Densest packings on the stretched triangular lattice that avoid given separations

The infinite stretched triangular lattice consists of the integer points (x, y) with x + y even, with metric R² = x² + 5y². Each site has an occupation n = 0 or 1. Pairs fall into symmetry classes, and no two particles may form a pair of an excluded class.

class | R² | example | pairs per site
1 | 4 | (0,0) to (2,0) | 1
2 | 6 | (0,0) to (1,1) | 2
3 | 14 | (0,0) to (3,1) | 2
4 | 16 | (0,0) to (4,0) | 1
5 | 20 | (0,0) to (0,2) | 1
6 | 24 | (0,0) to (2,2) | 2
7 | 30 | (0,0) to (5,1) | 2
8 | 36 | (0,0) to (4,2) | 2

Bound the greatest density θ of this hard-core gas, over all configurations, when the excluded classes are {1, 2, 3, 4, 5}, {1, 2, 3, 4, 5, 6}, {1, 2, 3, 4, 5, 6, 7} or {1, 2, 3, 4, 5, 6, 7, 8}.

An inequality that holds in every state of a small cluster can be averaged over all the cluster's symmetry images. That makes it a linear constraint on θ = ⟨n⟩ and on each class's P = ⟨nᵢnⱼ⟩ in any configuration, periodic or not. Below, a, b, c, … are the values on a cluster's sites, in order, and brackets give the classes of their pairs.

Excluding {1, 2, 3, 4, 5}.
On the pair a (0,0), b (2,0) [excluded], ⟨(1−a)(1−b)⟩ = 1 − 2θ ≥ 0. Hence θ ≤ 1/2.
On the triangle a (0,0), b (2,0), c (1,1) [all pairs excluded], only one particle fits, so 1 − 3θ ≥ 0. Hence θ ≤ 1/3.
On (−2,0), (2,0), (0,2) [ab excluded; ac, bc in a further class 6, with R² = 24], the integer N = a+b−c has ⟨N⟩ = θ and ⟨N²⟩ = 3θ − 4P₆, so N(N−1) ≥ 0 gives θ − 2P₆ ≥ 0. On a (0,0), b (2,0), c (−1,1), d (1,1), e (3,1), f (0,2), g (2,2) [ab, ac, ad, ae, af, bc, bd, be, bg, cd, ce, cf, cg, de, df, dg, ef, eg, fg excluded; ag, bf in 6], N = a+b+c+d+e+f+g has ⟨N⟩ = 7θ and ⟨N²⟩ = 7θ + 4P₆, so (N−1)(N−2) ≥ 0 gives 1 − 7θ + 2P₆ ≥ 0. Adding these two cancels P₆ and leaves 1 − 6θ ≥ 0. Hence θ ≤ 1/6.
With particles only where 5x − y ≡ 0 mod 12 (6-site cell), θ = 1/6 is attained.

Excluding {1, 2, 3, 4, 5, 6}.
On a (0,0), b (2,0), c (−1,1), d (1,1), e (3,1), f (0,2), g (2,2) [all pairs excluded], only one particle fits, so 1 − 7θ ≥ 0. Hence θ ≤ 1/7.
With particles only where x + 2y ≡ 0 mod 7 (7-site cell), θ = 1/7 is attained.

Excluding {1, 2, 3, 4, 5, 6, 7}.
On a (−4,0), b (0,0), c (2,0), d (−3,1), e (−1,1), f (1,1), g (3,1), k (−2,2), l (0,2), m (2,2), add these lines, whose means follow the arrows:
  −(b + d + e + f + g + k + l + m) → −8θ
  dg − ac → 0, in a further class 8′, with R² = 36
Over 17 allowed states the least sum is −1, so 1 − 8θ ≥ 0. Hence θ ≤ 1/8.
With particles only where x + 2y ≡ 0 mod 8 (8-site cell), θ = 1/8 is attained.

Excluding {1, 2, 3, 4, 5, 6, 7, 8}.
On a (−2,0), b (0,0), c (2,0), d (−1,1), e (1,1), f (3,1), g (−2,2), k (0,2), l (2,2) [all pairs excluded], only one particle fits, so 1 − 9θ ≥ 0. Hence θ ≤ 1/9.
With particles only at (0,0), with periods (6,0), (3,3) (9-site cell), θ = 1/9 is attained.

excluded classes | sites in the largest cluster that the bound uses | upper bound | packing's density | gap relative to that density
{1, 2, 3, 4, 5} | 7 | 1/6 | 1/6 | 0
{1, 2, 3, 4, 5, 6} | 7 | 1/7 | 1/7 | 0
{1, 2, 3, 4, 5, 6, 7} | 10 | 1/8 | 1/8 | 0
{1, 2, 3, 4, 5, 6, 7, 8} | 9 | 1/9 | 1/9 | 0